Frustrating spins 1 on an 8-site fragment of the face-centred cubic lattice

All 8 sites have spin s = 1. H = Σ J Sᵢ·Sⱼ over 13 bonds:
J = 3 on 1–4, 2–6, 3–7, 4–7, 6–7
J = 1 on 1–3, 2–3, 4–5, 6–8
J = x on 1–2, 3–4, 3–6, 4–6
As x rises from 0, bound the first point x* at which the ground state's total spin changes.

Bounds are rounded outwards (lower ones down, upper ones up), and the intercepts and slopes of the states' lines are rounded up. Percentages come from the printed bounds.

Write H = A + xB. For x ≤ 0, Lieb–Mattis applies to the sublattices {1,2,5,7,8} and {3,4,6}, of spins 5×1 = 5 and 3×1 = 3, so S = 2. Let E be the lowest energy with S = 2, and F that of the other 8 sectors. Certified diagonalization (<0.1 s) gives, at x = 0:
S | multiplets | energy ≥ | slope ⟨B⟩ ≤
0 | 91 | −24.303 | 3.037
1 | 232 | −24.645 | 3.186
2 | 280 | −25.123 | 3.372
3 | 238 | −22.628 | 3.289
4 | 154 | −18.558 | 3.377
5 | 76 | −12.695 | 3.646
The 3 sectors left out have energy ≥ −5.059.

Split B into solvable pieces, with S(…) summing spins:
  0.5 S(3,4,6)² ≥ 0
  S₁·S₂ ≥ −1×(1 + 1) = −2
Subtract the squares' s(s+1) terms, 1.5×2 = 3. So B ≥ −2 − 3 = −5. By Weyl, F ≥ −24.645 − 5x while E's state at x = 0 gives E ≤ −25.122 + 3.372x, so x* ≥ 0.477/8.372 ≥ 0.0569.

E and F are concave, so they lie above their chords and below their states' lines ⟨A⟩ + x⟨B⟩. The spin holds while one of E's lines is under F's chords, and has changed once one of F's lines is under E's chords. A coarse scan first finds the spin changed at x = 1.5, so start there.
x = 1.5: E ≥ −21.816 with line −21.835 + 0.014x, and F ≥ −22.347 (S = 0) with line −21.077 − 0.846x.
  −25.122 + 3.372x minus F's chord is −0.477 at 0 and 2.283 at 1.5, so x* ≥ 1.5×0.477/2.76 ≥ 0.25.
  −21.077 − 0.846x minus E's chord is 4.046 at 0 and −0.53 at 1.5, so x* ≤ 1.5×4.046/4.576 ≤ 1.33.
x = 1: E ≥ −22.307 with line −24.176 + 1.871x, and F ≥ −22.297 (S = 1) with line −23.326 + 1.03x.
  −25.122 + 3.372x minus F's chord is −0.477 at 0 and 0.547 at 1, so x* ≥ 1×0.477/1.024 ≥ 0.46.
  −21.077 − 0.846x minus E's chord is 0.384 at 1 and −0.53 at 1.5, so x* ≤ 1 + 0.5×0.384/0.914 ≤ 1.22.
x = 0.7: E ≥ −22.985 with line −24.8 + 2.595x, and F ≥ −22.756 (S = 1) with line −24.148 + 1.991x.
  [0, 0.7] is safe: at worst, where two of E's lines meet at 0.322/0.777, −23.724 < −23.527.
  [0.7, 1] is safe: at worst, at 1, −22.305 < −22.297.
  −24.176 + 1.871x minus F's chord is −0.008 at 1 and 0.9775 at 1.5, so x* ≥ 1 + 0.5×0.008/0.9855 ≥ 1.00.
x = 1.1: E ≥ −22.136 with line −23.84 + 1.551x, and F ≥ −22.222 (S = 0) with line −22.53 + 0.281x.
  −24.176 + 1.871x minus F's chord is −0.008 at 1 and 0.1041 at 1.1, so x* ≥ 1 + 0.1×0.008/0.1121 ≥ 1.0071.
  −23.326 + 1.03x minus E's chord is 0.011 at 1 and −0.057 at 1.1, so x* ≤ 1 + 0.1×0.011/0.068 ≤ 1.0162.
x = 1.01: E ≥ −22.288 with line −24.1465 + 1.8403x, and F ≥ −22.2865 (S = 1) with line −23.2909 + 0.9945x.
  [1, 1.01] is safe: at worst, at 1.01, −22.2877 < −22.2865.
  −24.1465 + 1.8403x minus F's chord is −0.001297 at 1.01 and 0.09983 at 1.1, so x* ≥ 1.01 + 0.09×0.001297/0.101127 ≥ 1.0111.
  −23.2909 + 0.9945x minus E's chord is 0.001545 at 1.01 and −0.06095 at 1.1, so x* ≤ 1.01 + 0.09×0.001545/0.062495 ≤ 1.0123.

So 1.0111 ≤ x* ≤ 1.0123. The width is 0.12% of the lower end, and Weyl's bound reached 5.6% of that end. To first order in x, S = 0 would cross at (−24.303 + 25.123)/(3.372 − 3.037) ≈ 2.45. Classical spins start to cant near 0.775. Further diagonalization finds a ground state with S = 1 at x = 1.02; S = 0 at x = 1.5, 2, 3, 5 and 10.